Raising a lower bound a few operators at a time: two C–C π bonds and one lone pair of the molecule NC#CCl

The molecule C₂H₂ClN (SMILES NC#CCl, with its heavy atoms numbered from the left). Its heavy atoms lie in the xy plane. Bond lengths in Å: C2–C3 1.20. We keep 6 electrons in 5 delocalized RHF/6-31G* orbitals, named by their main parts, and freeze the other 32. Filled in the mean field: 1 = sp(N) + π(C2–C3), 2 = πz(C2–C3), 3 = sp(N) − π(C2–C3). Empty: 4 = πz*(C2–C3), 5 = π*(C2–C3).

Let a_p and b_p remove an up and a down electron from orbital p, and E_pq = a_p†a_q + b_p†b_q. Then H = Σ h_pq E_pq + ½ Σ (pq|rs) (E_pq E_rs − δ_qr E_ps) is defined by these rounded integrals, with h_pq = h_qp and (pq|rs) = (qp|rs) = (rs|pq). Any others are set to zero. That can drop small repulsion integrals, apart from their mean field, which we add to h. With that and the rounding, this H is only a model of the active space. Energies are in millihartree.
h11 = −2300, h22 = −2322, h33 = −2190, h44 = −1940, h55 = −1945, h13 = 90, h15 = −99, h24 = −98, h35 = 72
(11|11) = 506, (11|22) = 316, (11|33) = 373, (11|44) = 327, (11|55) = 368, (22|22) = 492, (22|33) = 397, (22|44) = 488, (22|55) = 447, (33|33) = 417, (33|44) = 404, (33|55) = 428, (44|44) = 513, (44|55) = 465, (55|55) = 502
(12|12) = 7, (13|13) = 128, (14|14) = 6, (15|15) = 59, (23|23) = 15, (24|24) = 134, (25|25) = 13, (34|34) = 11, (35|35) = 107, (45|45) = 19
(11|13) = 104, (11|15) = −14, (11|24) = 60, (11|35) = −85, (22|13) = −86, (22|15) = 36, (22|24) = 5, (22|35) = 17, (33|13) = −31, (33|15) = −6, (33|24) = −14, (33|35) = 20, (44|13) = −81, (44|15) = 32, (44|24) = −3, (44|35) = 24, (55|13) = −75, (55|15) = 43, (55|24) = 19
(12|14) = 3, (12|23) = −9, (12|25) = 3, (12|45) = 10, (13|15) = −43, (13|24) = 25, (13|35) = −56, (14|25) = 8, (14|34) = −5, (14|45) = 3, (15|24) = 50, (15|35) = −37, (23|34) = −5, (23|45) = −14, (24|35) = −91, (25|34) = −11, (25|45) = 2, (34|45) = 3

E₀ is the lowest energy of this finite-basis H for 6 electrons with total spin 0. ⟨H⟩ is linear in the moments γ_pq = ⟨E_pq⟩ and Γ(pq|rs) = ⟨E_pq E_rs⟩ − δ_qr γ_ps, the spin-free one- and two-electron reduced density matrices (RDMs). As H is real, we can take the state to be real, with γ_pq = γ_qp and Γ(pq|rs) = Γ(rs|pq) = Γ(qp|sr). Minimizing ⟨H⟩ over all values of the moments that meet a chosen set of necessary conditions is a semidefinite program, and gives a lower bound (the variational 2-RDM method, or bootstrap).

Our operators are the excitations E_pq, the triplet excitations M_pq = √6 b_p†a_q, the singlet pairs S_pq = b_q a_p + b_p a_q, the triplet pairs T_pq = √6 a_q a_p, the hole pairs S† and T†, and c_p = √2 a_p and c†. The square roots only clear fractions. Averaging a state over all directions of its spin leaves γ and Γ unchanged, so we always do so, for trial states too. Then γ and Γ determine the averages of our operators' products. Normal ordering gives
⟨E_pq†E_rs⟩ = δ_pr γ_qs + Γ(qp|rs)
⟨M_pq†M_rs⟩ = 3δ_pr γ_qs − Γ(qp|rs) − 2Γ(qs|rp)
⟨S_pq†S_rs⟩ = Γ(pr|qs) + Γ(ps|qr)
⟨T_pq†T_rs⟩ = Γ(pr|qs) − Γ(ps|qr)
For holes, add 2δ_pq w_rs + 2δ_rs w_pq − δ_ps w_rq − δ_rq w_ps to each Γ(pq|rs), where w = δ − γ.

The N-representability conditions that we impose are:
- Sum rules, two for the number of electrons and one for the total spin: Σ γ_pp = 6, Σ_r Γ(pq|rr) = 5γ_pq and Σ_r Γ(pr|rq) = −γ_pq.
- Box bounds: 0 ≤ γ_pp ≤ 2, 0 ≤ Γ(pp|qq) ≤ 4, and any other γ is within ±1 and Γ within ±2.
- ⟨A†A⟩ ≥ 0 for each single operator A above.
- The square O†O has ⟨O†O⟩ ≥ 0 for every real combination O of the operators in a chosen basis, so that their moment matrix ⟨A†B⟩ is positive semidefinite. It has a block for each type of operator, and the constant 1 counts as type E. Complete blocks give the P (S, T), Q (S†, T†) and G (E, M) conditions.

This H is small enough to diagonalize, so we do that first. To make a trial state, we take the main kets of the exact lowest state, and optimize and round their amplitudes. This trial state, which we don't normalize, gives an upper bound. In its kets, pq creates the singlet pair a_p†b_q† + a_q†b_p†, and pp creates a_p†b_p†.
ψ = 200|11 22 33⟩ − 24|11 33 44⟩ − 20|11 22 55⟩ + 10|11 24 35⟩ − 7|13 22 55⟩ − 7|22 33 55⟩ + 5|11 44 55⟩ − 5|15 24 33⟩ − 4|11 23 45⟩ − 3|11 22 35⟩ − 3|11 22 44⟩ − 3|11 33 55⟩ − 2|11 24 33⟩ + 2|12 33 45⟩ + 2|13 44 55⟩ + 2|33 44 55⟩ + |11 24 55⟩
Its energy is U ≈ −8223.979, and its correlation energy, counted from its first ket, is 59. The orbitals hold 1.99, 1.95, 1.96, 0.05 and 0.05 electrons. By the gap we mean U minus the lower bound, and by a gain or loss a rise or fall of the lower bound. We also solve with complete blocks beforehand, and use that bound and E₀ to judge our progress and decide when to stop.

We start from 47 operators, and add 4 by a quick search that, after each solve, takes the candidate with the highest estimated gain per operator. That gives this basis:
Complete blocks: c, c†
Block E: 1, E11, E13, E15, E22, E24, E33, E35, E42, E44, E53, E55
Block M: M11, M15, M22, M24, M33, M35, M42, M44, M53, M55
Block S: S11, S22, S24, S33, S35, S44, S55
Block S†: S11†, S15†, S22†, S24†, S33†, S35†, S44†, S55†
Block T: T24, T35
Block T†: T24†, T35†
The bound is then −8351.3.

At each step we look for single operators or small groups that would rule out the current minimizer, and shortlist them, mainly by cheap estimates that use ψ. We try each candidate by solving again, and keep the one that raises the bound most per operator. Those that we show or work through are picked afterwards: the winner, and a sample that favours large gains and violations. Choices are made before rounding, and ties or very near ties are broken arbitrarily. Gains, losses and computed bounds follow from the rounded gaps, so a very small gain or loss shows as zero. Moments, matrix entries, weights and other diagnostics are each rounded from unrounded values, so they can disagree in the last digits, or show as zero when small. Numbers are computed in floating point unless they are called proved. Proved bounds are rounded outwards, and the windows between them come from the printed numbers, as do percentages. By the minimizer we mean the optimal moments, taken near their analytic centre if they aren't unique.

The dual solution is a certificate: it writes ⟨H⟩ as the bound plus nonnegative terms, such as weighted squares. A term's slack is its value in ψ, so the slacks add up to the gap and show where the bound, or ψ, falls short. In a tight certificate, an operator's square can therefore have a large weight only if the operator nearly annihilates ψ. A certificate's split into squares isn't unique, so squares that we quote in different places can come from different splits.

Step 1. The gap is 127.3. We try 21 candidates, and show 10.
Terms with most slack, taking at most one from each block: 18(2 − Γ(12|32)) has 36; 10(2 − Γ(14|34)) has 20.
(a) The minimizer has Γ(12|32) = 2 (0.00 in ψ; coefficient −18 in ⟨H⟩, counting every term with this moment), γ11 = 1.88, γ22 = 1.94, γ33 = 1.95, Γ(11|33) = 3.66, Γ(13|31) = −1.83 and Γ(22|22) = 1.94. For O = S13† − S22†,
⟨O†O⟩ = [2 − γ11 − γ33 + Γ(11|33) + Γ(13|31)] + [4 − 4γ22 + 2Γ(22|22)] − 4Γ(12|32) = 0.00 + 0.12 − 8.00 = −7.88, against 0.07 in ψ.
Adding S13† would constrain Γ(12|32) and Γ(14|34), whose box-bound terms have slack 36 + 20 = 56. It gains 79.7.
(b) The minimizer has Γ(11|22) = 3.64, Γ(12|21) = −1.82, Γ(22|33) = 3.77 and Γ(23|32) = −1.89. For O = M12 + M23,
⟨O†O⟩ = [3γ22 − 2Γ(11|22) − Γ(12|21)] + [3γ33 − 2Γ(22|33) − Γ(23|32)] − 6Γ(12|32) = 0.36 + 0.20 − 12.00 = −11.44, against 0.1 in ψ.
Adding M12 and M23 would constrain Γ(12|32), whose box-bound term has slack 36. They gain 34.4, though neither helps alone.
(c) The minimizer has Γ(12|23) = 1.99 (−0.02 in ψ; coefficient −18 in ⟨H⟩) and Γ(13|22) = 0.14. For O = M13 + M22,
⟨O†O⟩ = [3γ33 − 2Γ(11|33) − Γ(13|31)] + [3γ22 − 3Γ(22|22)] − 2[2Γ(12|23) + Γ(13|22)] = 0.36 + 0.00 − 8.24 = −7.88, against 0.09 in ψ.
Adding M13 would constrain Γ(14|43), whose box-bound term has slack 16. It gains 34.2.
Gains from other candidates: E21, E23 and E54 → 23.8; E21 and E32 → 35.0; E51 → 27.8; M12 and M32 → 16.0; M21 and M32 → 35.0; M31 → 22.1; S13 → 39.3.
We keep S13†, which puts a singlet pair into sp(N) + π(C2–C3) and sp(N) − π(C2–C3). Since S13† puts an electron into the nearly full sp(N) + π(C2–C3), it nearly annihilates ψ, and its square averages to only 0.0050 there. The new certificate has S13† in the square of S13† + 0.58 S11† − 0.35 S15† − 0.019 S22† + …, with weight 233, and its cross terms with S13† supply all of the coefficient −18 of Γ(12|32) in ⟨H⟩.

Step 2. The gap is 47.6. We try 21 candidates, and show 9.
Slack in each block or other part of the certificate, leaving out any that rounds to zero: box bounds 24.0, single operators 0.5, E 10.3, M 6.9, S 0.4, S† 5.4, T† 0.1.
(a) The minimizer has Γ(14|43) = −2 (0.00 in ψ; coefficient −10 in ⟨H⟩), γ33 = 1.95, γ44 = 0.06, Γ(11|33) = 3.83, Γ(13|31) = −1.90, Γ(13|44) = −0.01 and Γ(44|44) = 0.05. For O = M13 − M44,
⟨O†O⟩ = [3γ33 − 2Γ(11|33) − Γ(13|31)] + [3γ44 − 3Γ(44|44)] + 2[Γ(13|44) + 2Γ(14|43)] = 0.09 + 0.03 − 8.02 = −7.90, against 0.09 in ψ.
Adding M13 would constrain Γ(14|43), whose box-bound term has slack 16.0. It gains 16.4.
(b) The minimizer has γ11 = 1.96. For O = M31 − M44,
⟨O†O⟩ = [3γ11 − 2Γ(11|33) − Γ(13|31)] + [3γ44 − 3Γ(44|44)] + 2[Γ(13|44) + 2Γ(14|43)] = 0.12 + 0.03 − 8.02 = −7.87, against 0.18 in ψ.
Adding M31 would constrain Γ(14|43), whose box-bound term has slack 16.0. It gains 16.1.
Gains from other candidates: E12, E32 and E45 → 23.2; E12 and E45 → 7.8; M51 → 4.7; S12 and S23 → 1.2; S14† and S34† → 16.1; T15 → 8.0; T15† → 8.0.
We keep M13, which moves an electron from sp(N) − π(C2–C3) to sp(N) + π(C2–C3) and flips its spin. The operator M13 + 0.5 M33 puts an electron into the combination of orbitals φ1 + 0.5φ3 (where φ_p is orbital p), which already holds 2.00 electrons. So its square averages to only 0.0022 in ψ, against 0.019 for M13 alone. The new certificate has M13 in the square of M33 + 0.9 M22 + 0.84 M44 + 0.73 M13 + …, with weight 43, and its cross terms with M13 supply −57 of the coefficient −172 of Γ(13|22) in ⟨H⟩.

Step 3. The gap is 31.2. We try 22 candidates.
Slack by part: box bounds 8.0, single operators 0.6, E 9.7, M 7.1, S 0.3, S† 5.4, T† 0.1.
As a check, we then solve for each operator not yet in block E, with these gains: E12 → 0.0; E14 → 0.0; E21 → 0.0; E23 → 0.0; E25 → 0.0; E31 → 1.4; E32 → 0.0; E34 → 0.0; E41 → 0.0; E43 → 0.0; E45 → 0.0; E51 → 11.9; E52 → 0.0; E54 → 0.0.
And for each not yet in block M: M12 → 0.0; M14 → 0.0; M21 → 0.0; M23 → 0.0; M25 → 0.0; M31 → 0.1; M32 → 0.0; M34 → 0.0; M41 → 0.0; M43 → 0.0; M45 → 0.0; M51 → 4.6; M52 → 0.0; M54 → 0.0.
And for each not yet in block S: S12 → 0.0; S13 → 0.8; S14 → 0.0; S15 → 0.0; S23 → 0.0; S25 → 0.0; S34 → 0.0; S45 → 0.0.
And for each not yet in block T†: T12† → 0.0; T13† → 0.0; T14† → 0.0; T15† → 8.0; T23† → 0.0; T25† → 0.0; T34† → 0.0; T45† → 0.0.
The best of these is also the best of our candidates. We keep E51, which moves an electron from sp(N) + π(C2–C3) to π*(C2–C3).

In tables, O combines the new operators, and perhaps some already in the basis, so that its square has a negative average at the minimizer.

Step 4. The gap is 19.29. We try 21 candidates, and show 6.
Terms with most slack: 4.0(2 + Γ(12|54)) has 8.0; the square of M15 − 0.59 M35 + 0.28 M44 + 0.25 M22 + … with weight 37 has 3.3.
The minimizer has Γ(12|54) = −2 (0.00 in ψ; coefficient 20 in ⟨H⟩), γ44 = 0.06, γ55 = 0.07, Γ(11|44) = 0.12, Γ(14|41) = −0.06, Γ(14|52) = 1.99, Γ(22|55) = 0.13 and Γ(25|52) = −0.06. For O = M14 − M25,
⟨O†O⟩ = [3γ44 − 2Γ(11|44) − Γ(14|41)] + [3γ55 − 2Γ(22|55) − Γ(25|52)] + 2[2Γ(12|54) + Γ(14|52)] = 0.00 + 0.01 − 4.02 = −4.01, against 0.04 in ψ.
Adding M14 and M25 would constrain Γ(12|54), whose box-bound term has slack 8.0. They gain 7.97, though neither helps alone.
Other candidates:
add | O | ⟨O†O⟩ | in ψ | gain
E12, E45 | E12 + E45 | −3.9 | 0.05 | 7.86
S12, S23, S45 | S45 − 0.2 S23 + 0.1 S12 | −0.12 | 0.029 | 2.80
S23†, S45† | S23† − 0.2 S45† | −0.089 | 0.023 | 2.28
T15 | T15 + T24 | −7.8 | 0.12 | 7.97
T15† | T15† + T24† | −8.0 | <0.01 | 8.00
We keep T15†, which puts a triplet pair into sp(N) + π(C2–C3) and π*(C2–C3). Since T15† puts an electron into the nearly full sp(N) + π(C2–C3), it nearly annihilates ψ, and its square averages to only 0.0006 there. The new certificate has T15† in the square of T35† + 0.28 T15† + 0.07 T24†, with weight 48, and its cross terms with T15† supply −27 of the coefficient −74 of Γ(15|53) in ⟨H⟩.

Step 5. The gap is 11.29. We try 22 candidates, and show 10.
Terms with most slack: the square of M15 − 0.6 M35 + 0.31 M44 + 0.28 M22 + … with weight 36 has 3.3; the square of E35 − 0.92 E24 − 0.63 E13 − 0.59 E15 + … with weight 151 has 1.5.
(a) The minimizer has Γ(25|34) = 0.15 (−0.06 in ψ; coefficient −22 in ⟨H⟩) and Γ(14|25) = −0.16 (0.03 in ψ; coefficient 16 in ⟨H⟩). For A = M24, B = M42, C = M53 and D = M51,
⟨A†A⟩ = 3γ44 − 2Γ(22|44) − Γ(24|42) = 0.150
⟨A†B⟩ = −3Γ(24|24) = 0.75, ⟨B†B⟩ = 3γ22 − 2Γ(22|44) − Γ(24|42) = 5.78
⟨A†C⟩ = −Γ(24|35) − 2Γ(25|34) = −0.56, ⟨B†C⟩ = −2Γ(23|54) − Γ(24|53) = −0.13, ⟨C†C⟩ = 3γ33 − 2Γ(33|55) − Γ(35|53) = 5.77
⟨A†D⟩ = −2Γ(14|25) − Γ(15|24) = 0.44, ⟨B†D⟩ = −2Γ(12|45) − Γ(15|42) = 0.08, ⟨C†D⟩ = 3γ13 − 2Γ(13|55) − Γ(15|53) = 0.01, ⟨D†D⟩ = 3γ11 − 2Γ(11|55) − Γ(15|51) = 5.80
So O = A − 0.1B + 0.1C − 0.07D has ⟨O†O⟩ = −0.026, against 0.063 in ψ.
Adding M51 gains 1.98.
(b) The minimizer has Γ(23|54) = 0.096 (0.04 in ψ; coefficient −28 in ⟨H⟩), γ22 = 1.94, γ44 = 0.06, Γ(23|32) = −1.89 and Γ(45|54) = 0.00. For O = E32 − 0.9 E54,
⟨O†O⟩ = [γ22 + Γ(23|32)] + 0.81[γ44 + Γ(45|54)] − 1.8Γ(23|54) = 0.050 + 0.049 − 0.173 = −0.074, against 0.0033 in ψ.
Adding E32 and E54 gains 3.11, though neither helps alone.
(c) The minimizer has γ33 = 1.951, γ55 = 0.065, Γ(23|32) = −1.889 and Γ(45|54) = −0.001. For O = E23 − E45,
⟨O†O⟩ = [γ33 + Γ(23|32)] + [γ55 + Γ(45|54)] − 2Γ(23|54) = 0.062 + 0.064 − 0.192 = −0.066, against 0.013 in ψ.
Adding E23 and E45 gains 2.10, though neither helps alone.
Gains from other candidates: E31 → 0.94; M25 and M52 → 0.17; M31 → 0.35; S12, S23 and S45 → 2.78; S15 → 0.20; S12† and S45† → 2.06; S23† and S45† → 2.27.
We keep M51, which moves an electron from sp(N) + π(C2–C3) to π*(C2–C3) and flips its spin. To see why M15 and M51 go together, note that M15|22 33 55⟩ = −M51|11 22 33⟩. These kets have amplitudes −7 and 200 in ψ, so they cancel in M15 − 0.035 M51. Its square averages to 0.0084 in ψ, against 0.016 for M15 alone.

Step 6. The gap is 9.31. We try 22 candidates, and show 8.
Slack by part: single operators 0.4, E 2.1, M 4.1, S 0.3, S† 2.1, T† 0.3.
The off-diagonal moments that lower the minimizer's energy most, relative to ψ, are Γ(13|22) = 0.06 (0.03 in ψ; coefficient −172 in ⟨H⟩), Γ(24|35) = 0.259 (0.235 in ψ; coefficient −182 in ⟨H⟩), Γ(25|34) = 0.14 (−0.06 in ψ; coefficient −22 in ⟨H⟩) and Γ(13|55) = 0.044 (0.027 in ψ; coefficient −150 in ⟨H⟩).
The minimizer has Γ(23|54) = 0.10 (0.04 in ψ; coefficient −28 in ⟨H⟩) and Γ(12|45) = −0.051 (−0.019 in ψ; coefficient 20 in ⟨H⟩). For A = E45, B = E23 and C = E21,
⟨A†A⟩ = γ55 + Γ(45|54) = 0.06
⟨A†B⟩ = Γ(23|54) = 0.098, ⟨B†B⟩ = γ33 + Γ(23|32) = 0.06
⟨A†C⟩ = Γ(12|45) = −0.05, ⟨B†C⟩ = γ13 + Γ(12|23) = 0.00, ⟨C†C⟩ = γ11 + Γ(12|21) = 0.06
So O = A − 0.9B + 0.5C has ⟨O†O⟩ = −0.10, against 0.004 in ψ.
Adding E21, E23 and E45 gains 2.96, though none of them helps alone.
Other candidates:
add | O | ⟨O†O⟩ | in ψ | gain
E32, E54 | E32 − E54 | −0.090 | 0.0042 | 2.98
M25, M43, M52 | M25 + 0.1 M43 − 0.1 M52 | −0.13 | 0.057 | 0.81
M31 | M24 + 0.9 M35 + 0.7 M31 | −0.064 | 0.15 | 0.24
M34, M52 | M34 + 0.1 M52 | −0.072 | 0.0088 | 0.59
S13 | S44 + 0.9 S55 + 0.2 S22 + 0.2 S33 − 0.17 S13 | −0.033 | 0.078 | 0.24
S12†, S23†, S45† | S23† − 0.6 S12† − 0.3 S45† | −0.16 | 0.064 | 2.25
S23†, S45† | S23† − 0.2 S45† | −0.083 | 0.023 | 1.82
We keep E32 and E54.

Step 7. The gap is 6.33. We try 22 candidates, and show 9.
Off the diagonal, the energy is lowered most by Γ(24|35) = 0.269 (0.235 in ψ; coefficient −182 in ⟨H⟩), Γ(13|22) = 0.059 (0.025 in ψ; coefficient −172 in ⟨H⟩) and γ15 = 0.012 (0.000 in ψ; coefficient −198 in ⟨H⟩).
add | O | ⟨O†O⟩ | in ψ | gain
E12 | E12 + 0.5 E54 | −0.011 | 0.0011 | 0.45
E14 | E14 − 0.5 E32 | −0.024 | 0.010 | 0.05
E31 | E24 + 0.6 E31 + 0.1 E42 − 0.1 E53 | −0.014 | 0.023 | 0.62
E34 | E34 − 0.8 E32 + 0.7 E54 | −0.011 | 0.0077 | 0.03
S13 | S44 + 0.6 S55 + 0.16 S22 − 0.1 S13 + 0.1 S33 | −0.021 | 0.015 | 0.49
S15 | S44 − 0.6 S15 + 0.1 S22 | −0.025 | 0.020 | 0.09
S12†, S23†, S45† | S23† − 0.9 S12† − 0.2 S45† | −0.11 | 0.010 | 0.97
S23†, S25†, S45† | S23† − 0.2 S25† − 0.1 S45† | −0.031 | 0.0021 | 0.58
T13† | T13† + T15† | −0.0050 | 0.00057 | 0.07
We keep E31, which moves an electron from sp(N) + π(C2–C3) to sp(N) − π(C2–C3).

Step 8. The gap is 5.71. We try 22 candidates, and show 10.
Slack by part: single operators 0.8, E 2.0, M 0.8, S 0.3, S† 1.5, T† 0.3.
Terms with most slack: the square of E24 − 0.82 E35 + 0.46 E15 + 1.04 + … with weight 183 has 1.2; the square of S15† + 0.95 S24† − 0.6 S35† + 0.27 S11† + … with weight 16 has 0.9.
(a) The minimizer has Γ(22|55) = 0.11 (0.07 in ψ) and Γ(33|44) = 0.112 (0.078 in ψ). For A = M25 and B = M34,
⟨A†A⟩ = 3γ55 − 2Γ(22|55) − Γ(25|52) = 0.00
⟨A†B⟩ = −2Γ(23|45) − Γ(25|43) = −0.058, ⟨B†B⟩ = 3γ44 − 2Γ(33|44) − Γ(34|43) = 0.01
So O = A + B has ⟨O†O⟩ = −0.11, against 0.051 in ψ.
Adding M25 and M34 gains 0.41, though neither helps alone.
(b) The minimizer has Γ(25|43) = 0.019 (0.002 in ψ; coefficient −22 in ⟨H⟩), Γ(34|43) = −0.058 (−0.045 in ψ; coefficient 11 in ⟨H⟩), Γ(25|52) = −0.054 (−0.043 in ψ; coefficient 13 in ⟨H⟩), γ44 = 0.058 and γ55 = 0.054. For O = E25 − E34,
⟨O†O⟩ = [γ55 + Γ(25|52)] + [γ44 + Γ(34|43)] − 2Γ(25|43) = 0.000 + 0.000 − 0.038 = −0.038, against 0.0045 in ψ.
Adding E25 and E34 gains 1.13, and separately they gain 0.03 and 0.01.
Gains from other candidates: E12 → 0.36; E14 → 0.01; E25 → 0.03; M25, M34 and M43 → 0.46; M34 and M52 → 0.31; S13 → 0.33; S12†, S23† and S45† → 0.71; S23† and S45† → 0.44.
We keep E25 and E34.

Step 9. The gap is 4.58. We try 22 candidates, and show 7.
add | O | ⟨O†O⟩ | in ψ | gain
E12, E23, E45 | E12 + 0.6 E23 − 0.6 E45 + 0.6 E54 | −0.035 | 0.0066 | 1.24
E23 | E32 − 0.8 E54 − 0.4 E23 | −0.0081 | 0.0092 | 0.38
E41 | E34 − 0.03 E41 | −0.0019 | 0.0053 | 0.19
E45 | E32 − 0.9 E54 + 0.4 E45 | −0.0080 | 0.010 | 0.36
M25, M43 | M25 + 0.1 M43 | −0.035 | 0.017 | 0.20
S13 | S55 + 0.9 S44 + 0.2 S22 + 0.14 S33 − 0.1 S13 + 0.06 S11 | −0.025 | 0.030 | 0.29
T23†, T45† | T23† − 0.05 T45† | −0.017 | 0.0035 | 0.29
We keep E12, E23 and E45.

Step 10. The gap is 3.34. We try 22 candidates.
Slack by part: single operators 0.39, E 2.17, M 0.18, S 0.12, S† 0.39, T† 0.09.
Terms with most slack: the square of E24 − 0.83 E35 + 0.47 E15 + 1.09 + … with weight 188 has 1.1; the square of S23† with weight 14 has 0.23.
As a check, we then solve for each operator not yet in block E, with these gains: E14 → 0.30; E21 → 0.08; E41 → 0.01; E43 → 0.02; E52 → 0.18.
And for each not yet in block M: M12 → 0.00; M14 → 0.00; M21 → 0.00; M23 → 0.00; M25 → 0.00; M31 → 0.02; M32 → 0.00; M34 → 0.00; M41 → 0.00; M43 → 0.00; M45 → 0.00; M52 → 0.00; M54 → 0.00.
And for each not yet in block S: S12 → 0.00; S13 → 0.24; S14 → 0.00; S15 → 0.03; S23 → 0.00; S25 → 0.00; S34 → 0.00; S45 → 0.00.
The same check in block T† gives only gains that round to zero.
The best of these is also the best of our candidates. We keep E14, which moves an electron from πz*(C2–C3) to sp(N) + π(C2–C3).

Step 11. The gap is 3.04. We try 22 candidates, and show 7.
(a) The minimizer has Γ(22|33) = 3.81 (3.84 in ψ) and Γ(13|22) = 0.048 (0.025 in ψ; coefficient −172 in ⟨H⟩). For A = T23†, B = T12† and C = T45†,
⟨A†A⟩ = 6 − 3γ22 − 3γ33 + Γ(22|33) − Γ(23|32) = 0
⟨A†B⟩ = 3γ13 + Γ(12|23) − Γ(13|22) = −0.009, ⟨B†B⟩ = 6 − 3γ11 − 3γ22 + Γ(11|22) − Γ(12|21) = 0.00
⟨A†C⟩ = Γ(24|35) − Γ(25|34) = 0.33, ⟨B†C⟩ = Γ(14|25) − Γ(15|24) = 0.15, ⟨C†C⟩ = 6 − 3γ44 − 3γ55 + Γ(44|55) − Γ(45|54) = 5.68
So O = A + 0.6B − 0.1C has ⟨O†O⟩ = −0.038, against 0.012 in ψ.
Adding T12†, T23† and T45† gains 0.34, though none of them helps alone.
(b) The minimizer has Γ(22|33) = 3.81 (3.84 in ψ). For A = S23† and B = S45†,
⟨A†A⟩ = 2 − γ22 − γ33 + Γ(22|33) + Γ(23|32) = 0
⟨A†B⟩ = Γ(24|35) + Γ(25|34) = 0.20, ⟨B†B⟩ = 2 − γ44 − γ55 + Γ(44|55) + Γ(45|54) = 1.90
So O = A − 0.1B has ⟨O†O⟩ = −0.021, against 0.0008 in ψ.
Adding S23† and S45† gains 0.39, though neither helps alone.
Gains from other candidates: M14, M34 and M52 → 0.37; M34 and M52 → 0.31; S13 → 0.19; S23 and S45 → 0.16; T23† and T45† → 0.26.
We keep S23† and S45†. Note that S23†|11 24 35⟩ = S45†|11 22 33⟩ and S23†|11 23 45⟩ = −2 S45†|11 22 33⟩. In ψ, |11 24 35⟩, |11 23 45⟩ and |11 22 33⟩ have amplitudes 10, −4 and 200, so they cancel in S23† − 0.09 S45†. Its square averages to 0.00069 in ψ, against 0.017 for S23† alone. The new certificate has S45† in the square of S23† − 0.09 S45†, with weight 20, and its cross terms with S45† supply −3.8 of the coefficient −22 of Γ(25|34) in ⟨H⟩.

Step 12. The gap is 2.654. We try 17 candidates, and show 9.
add | O | ⟨O†O⟩ | in ψ | gain
E21 | E12 − 0.8 E45 + 0.7 E23 − 0.4 E21 + 0.4 E54 | −0.0052 | 0.0026 | 0.120
E43 | E25 − 0.7 E34 + 0.03 E43 | −0.0011 | 0.0032 | 0.045
E52 | E34 − 0.9 E32 + 0.8 E54 + 0.1 E52 | −0.0069 | 0.0079 | 0.209
M14, M34, M52 | M14 − 0.9 M34 − 0.1 M52 | −0.017 | 0.0064 | 0.017
S13 | S55 + 0.9 S44 + 0.13 S22 − 0.1 S13 + 0.1 S33 + 0.05 S11 | −0.015 | 0.0048 | 0.162
S12† | S12† − S23† + 0.14 S45† | −0.015 | 0.0015 | 0.063
T12†, T23†, T45† | T12† + 0.9 T23† − 0.08 T45† | −0.0094 | 0.0071 | 0.017
T13† | T24† − 0.9 T13† | −0.010 | 0.0041 | 0.010
T14†, T34† | T14† + 0.5 T34† | −0.0057 | 0.0034 | 0.005
We keep E52, which moves an electron from πz(C2–C3) to π*(C2–C3). Note that E34|11 24 35⟩ = −E52|11 22 33⟩ and E34|11 23 45⟩ = −E52|11 22 33⟩. In ψ, |11 24 35⟩, |11 23 45⟩ and |11 22 33⟩ have amplitudes 10, −4 and 200, so they cancel in E34 + 0.03 E52. Its square averages to 0.0018 in ψ, against 0.0036 for E34 alone. The new certificate has E52 in the square of E54 + 0.88 E12 − 0.7 E32 + 0.54 E34 + 0.04 E52 + …, with weight 43, and its cross terms with E52 supply 3.0 of the coefficient 6 of Γ(12|25) in ⟨H⟩.

Step 13. The gap is 2.445. We try 17 candidates, and show 7.
add | O | ⟨O†O⟩ | in ψ | gain
E21 | E12 − 0.8 E45 + 0.7 E23 − 0.4 E21 + 0.4 E54 | −0.0054 | 0.0026 | 0.153
M14, M34, M52 | M14 − 0.9 M34 − 0.1 M52 | −0.023 | 0.0064 | 0.027
M14, M43, M52 | M14 − 0.04 M52 + 0.01 M43 | −0.00035 | 0.0014 | 0.000
S13 | S55 + 0.8 S44 + 0.11 S33 − 0.1 S13 + 0.1 S22 + 0.05 S11 | −0.013 | 0.0044 | 0.169
S12† | S12† − 0.9 S23† + 0.15 S45† | −0.016 | 0.0022 | 0.074
S14† | S23† + 0.3 S14† − 0.1 S45† | −0.00070 | 0.0010 | 0.010
T14†, T34† | T14† + 0.5 T34† | −0.0058 | 0.0034 | 0.006
We keep S13, which takes a singlet pair from sp(N) + π(C2–C3) and sp(N) − π(C2–C3).

With 18 operators added, the bound is −8226.255 and the gap is 2.276. We stop here, because little is left to gain in this way.

Gains from completing one block: E → 0.172; M → 0.147; S → 0.020; S† → 0.107; T → 0.000; T† → 0.095.
Completing every block, which gives all of P, Q and G, would leave a gap of 1.933. Adding the T1 and T2 conditions as well, ⟨O†O + OO†⟩ ≥ 0 for every cubic O, would leave 0.660.

The sum-of-squares certificate for the conditions that we chose, rounded to rational numbers and verified in exact arithmetic, proves E₀ ≥ −8226.255. These are some of its main squares:
weight | operator | slack
248 | E24 − 0.38 E35 + 0.26 E15 + 0.76 + … | 0.82
149 | E35 − 0.51 E15 + 0.25 E33 − 0.69 + … | 0.41
84 | M15 + 0.46 M35 + 0.38 M13 + 0.36 M33 + … | 0.08
55 | E54 + 0.88 E12 − 0.69 E32 − 0.29 E45 + … | 0.10
24 | M35 − 0.98 M24 + 0.15 M42 − 0.15 M33 + … | 0.05
16 | S55 + 0.8 S44 + 0.12 S22 + 0.1 S33 + … | 0.05
The operator M15 + 0.5 M35 puts an electron into the combination of orbitals φ1 + 0.5φ3, which already holds 2.00 electrons. So its square averages to only 0.0033 in ψ, against 0.016 for M15 alone.

With the trial state, we have proved −8226.255 ≤ E₀ ≤ −8223.979, a window of 2.276, or 3.9% of ψ's correlation energy. Our earlier diagonalization gave E₀ ≈ −8224.243, so the lower bound is off by 2.012 and the upper by 0.264.